Particular solutions in a convex pentagon

The vertices are A(0, 0), B(4, 0), C(4, 1), D(1, 2) and E(0, 1), anticlockwise. Enclose the lowest eigenvalues of the continuum −∇² with hard walls.

Bounds are rounded outwards (lower ones down, upper ones up), and the relative error ε is rounded up.

In polar coordinates about a corner, with θ = 0 on the next side and continuous across the polygon, write [ν] = J_ν(2.08r) sin νθ. If ν is a multiple of 180°/angle, this vanishes on both adjacent sides. The sum u of the terms below solves −∇²u = 2.08²u exactly, and is fitted to be small on the walls. Every fit starts from an accurate finite-element estimate of the level.

corner | angle | terms | r, θ at (1.6, 0.8) | value there
A | 90° | 2.31[2] − 0.56[4] + 0.01[6] | 1.789, 26.6° | 0.657
B | 90° | 2.53[2] − 1.55[4] | 2.530, 71.6° | 0.530
C | 108.43° | 0.19[1.660] − 1.79[3.320] − 2.19[4.980] | 2.408, 23.2° | −1.237
D | 116.57° | 1.95[1.544] − 2.39[3.088] + 1.44[4.633] | 1.342, 71.6° | 1.291
E | 135° | 0.72[4/3] + 0.85[8/3] + 1.34[4] − 2.65[16/3] | 1.612, 82.9° | −0.243

side | u at its midpoint, corner by corner | proved bound on its size along the side
AB | −0.049 + 0.404 − 0.340 = 0.015 | 0.024
BC | 0.0471 + 0.0413 − 0.0903 = −0.0019 | 0.0079
CD | −0.6823 + 0.6228 + 0.0581 = −0.0014 | 0.017
DE | 0.7566 − 0.3781 − 0.3723 = 0.0062 | 0.0088
EA | −0.144 + 0.367 − 0.210 = 0.013 | 0.021

On the disc of radius 0.8 about (1.6, 0.8), the angular mean of u is 0.998 J₀(2.08r), whose square integrates to 0.998²π×0.8²(J₀² + J₁²), with J₀ = 0.419 and J₁ = 0.575 at the rim. So ‖u‖ ≥ 1.00. Then ε = (wall maximum)√area/‖u‖ ≤ 0.024√6/1.00 ≤ 0.059, and Moler–Payne puts a level between 2.08²/(1 ± ε), in [4.08, 4.60]. It is λ₁, since finite elements prove λ₂ ≥ 7.08. Longer sums, with the wavenumber refitted, give:

terms | relative error ε | lower | upper | time
16 | 0.014 | 4.29 | 4.42 | 90 ms
24 | 0.00079 | 4.3490 | 4.3559 | 0.1 s
32 | 4.2×10⁻⁵ | 4.35225 | 4.35263 | 0.2 s
40 | 5.2×10⁻⁶ | 4.352418 | 4.352464 | 0.2 s
48 | 8.9×10⁻⁷ | 4.3524367 | 4.3524446 | 0.3 s

With one corner left out and all 32 terms placed at the others, ε is 0.015 without E (ν = 4/3), 0.013 without D (ν = 1.544), 0.0017 without C (ν = 1.660), 7.6×10⁻⁵ without B (ν = 2) and 4.9×10⁻⁵ without A (ν = 2).

Higher levels are enclosed in the same way, and numbered by finite-element bounds on their neighbours.

level | the one before ≤ | the next ≥ | ε, 48 terms | enclosure
2 | 4.36 | 10.4 | 4.5×10⁻⁶ | 7.137209 to 7.137275
3 | 7.14 | 13.3 | 8.8×10⁻⁶ | 10.54328 to 10.54347
4 | 10.6 | 15.1 | 7.6×10⁻⁵ | 13.5617 to 13.5639